Projector identities for a valence-bond solid on a tree of five sites

H is a sum over bonds i–j of polynomials in x = Sᵢ·Sⱼ (ħ = 1). Enclose its lowest eigenvalue E₀ for
  (a) spins 1/2, 3/2, 1/2, 1, 1/2, with 4x on 1–2, 2–3; 2x² + 8x on 2–4; x on 4–5
  (b) spins 1/2, 2, 1/2, 5/2, 3/2, with 2x on 1–2, 2–3; 2x³ + 31x² + 151x on 2–4; 4x on 4–5
  (c) spins 1/2, 3/2, 1/2, 3/2, 1, with 4x on 1–2, 2–3; 64x³ + 464x² + 971x on 2–4; 2x on 4–5
  (d) spins 1/2, 3/2, 1/2, 1, 1/2, with 4x on 1–2, 2–3; 2x² + 6x on 2–4; x on 4–5

Bounds are rounded outwards (lower ones down, upper ones up). Percentages come from the rounded numbers as printed.

(a) On a bond of total spin S, x = [S(S+1) − sᵢ(sᵢ+1) − sⱼ(sⱼ+1)]/2, which gives each term's whole spectrum:
bonds | S | x | term
1–2, 2–3 | 1, 2 | −5/4, 3/4 | −5, 3
2–4 | 1/2, 3/2, 5/2 | −5/2, −1, 3/2 | −15/2, −6, 33/2
4–5 | 1/2, 3/2 | −1, 1/2 | −1, 1/2
The least values give E₀ ≥ 2·(−5) − 15/2 − 1 = −37/2 = −18.5.

Following Affleck, Kennedy, Lieb and Tasaki, split each spin s into 2s spins ½, put m singlets on each bond, and symmetrize each site. A bond then has S ≤ sᵢ + sⱼ − m. Expanding this state in coherent states shows that its ⟨x⟩ is (sᵢ + 1)(sⱼ + 1) times the mean of Ωᵢ·Ωⱼ for unit vectors with the weight Π(1 − Ωᵢ·Ωⱼ)ᵐ. On a bond in no loop, that mean is −m/(m + 2). In the valence-bond state,
  1–2, 2–3: m = 1 and S ≤ 1, so x = −5/4 and the term is −5
  2–4: m = 1 and S ≤ 3/2, so (2x + 5)(x + 1) = 2x² + 7x + 5 vanishes and the term is −5 + x, with ⟨x⟩ = 2·(5/2)·(−1/3) = −5/3
  4–5: m = 1 and S ≤ 1/2, so x = −1 and the term is −1
This gives ⟨H⟩ = 2·(−5) − 20/3 − 1 = −53/3 ≤ −17.6666.

Hence −18.5 ≤ E₀ ≤ −17.6666, a gap of 21% of the combined range of the leftover multiples of x (4). Numerically (uncertified) E₀ ≈ −17.7417, so the lower bound has 91% of the slack.

(b) The spectra are
bonds | S | x | term
1–2, 2–3 | 3/2, 5/2 | −3/2, 1 | −3, 2
2–4 | 1/2, 3/2, 5/2, 7/2, 9/2 | −7, −11/2, −3, 1/2, 5 | −224, −451/2, −228, 167/2, 1780
4–5 | 1, 2, 3, 4 | −21/4, −13/4, −1/4, 15/4 | −21, −13, −1, 15
The least values give E₀ ≥ 2·(−3) − 228 − 21 = −255.

In the valence-bond state,
  1–2, 2–3: m = 1 and S ≤ 3/2, so x = −3/2 and the term is −3
  2–4: m = 2 and S ≤ 5/2, so (x + 7)(2x + 11)(x + 3) = 2x³ + 31x² + 152x + 231 vanishes and the term is −231 − x, with ⟨x⟩ = 3·(7/2)·(−1/2) = −21/4
  4–5: m = 3 and S ≤ 1, so x = −21/4 and the term is −21
This gives ⟨H⟩ = 2·(−3) − 903/4 − 21 = −1011/4 = −252.75.

Hence −255 ≤ E₀ ≤ −252.75, a gap of 19% of the combined range of the leftover multiples of x (12). Numerically E₀ ≈ −252.9556, so the lower bound has 91% of the slack.

(c) The spectra are
bonds | S | x | term
1–2, 2–3 | 1, 2 | −5/4, 3/4 | −5, 3
2–4 | 0, 1, 2, 3 | −15/4, −11/4, −3/4, 9/4 | −1965/4, −1969/4, −1977/4, 21051/4
4–5 | 1/2, 3/2, 5/2 | −5/2, −1, 3/2 | −5, −2, 3
The least values give E₀ ≥ 2·(−5) − 1977/4 − 5 = −2037/4 = −509.25.

In the valence-bond state,
  1–2, 2–3: m = 1 and S ≤ 1, so x = −5/4 and the term is −5
  2–4: m = 1 and S ≤ 2, so (4x + 15)(4x + 11)(4x + 3) = 64x³ + 464x² + 972x + 495 vanishes and the term is −495 − x, with ⟨x⟩ = (5/2)·(5/2)·(−1/3) = −25/12
  4–5: m = 2 and S ≤ 1/2, so x = −5/2 and the term is −5
This gives ⟨H⟩ = 2·(−5) − 5915/12 − 5 = −6095/12 ≤ −507.9166.

Hence −509.25 ≤ E₀ ≤ −507.9166, a gap of 22% of the combined range of the leftover multiples of x (6). Numerically E₀ ≈ −508.0699, so the lower bound has 89% of the slack.

(d) The spectra are
bonds | S | x | term
1–2, 2–3 | 1, 2 | −5/4, 3/4 | −5, 3
2–4 | 1/2, 3/2, 5/2 | −5/2, −1, 3/2 | −5/2, −4, 27/2
4–5 | 1/2, 3/2 | −1, 1/2 | −1, 1/2
The least values give E₀ ≥ 2·(−5) − 4 − 1 = −15.

In the valence-bond state,
  1–2, 2–3: m = 1 and S ≤ 1, so x = −5/4 and the term is −5
  2–4: m = 1 and S ≤ 3/2, so (2x + 5)(x + 1) = 2x² + 7x + 5 vanishes and the term is −5 − x, with ⟨x⟩ = 2·(5/2)·(−1/3) = −5/3
  4–5: m = 1 and S ≤ 1/2, so x = −1 and the term is −1
This gives ⟨H⟩ = 2·(−5) − 10/3 − 1 = −43/3 ≤ −14.3333.

Hence −15 ≤ E₀ ≤ −14.3333, a gap of 17% of the combined range of the leftover multiples of x (4). Numerically E₀ ≈ −14.4051, so the lower bound has 89% of the slack.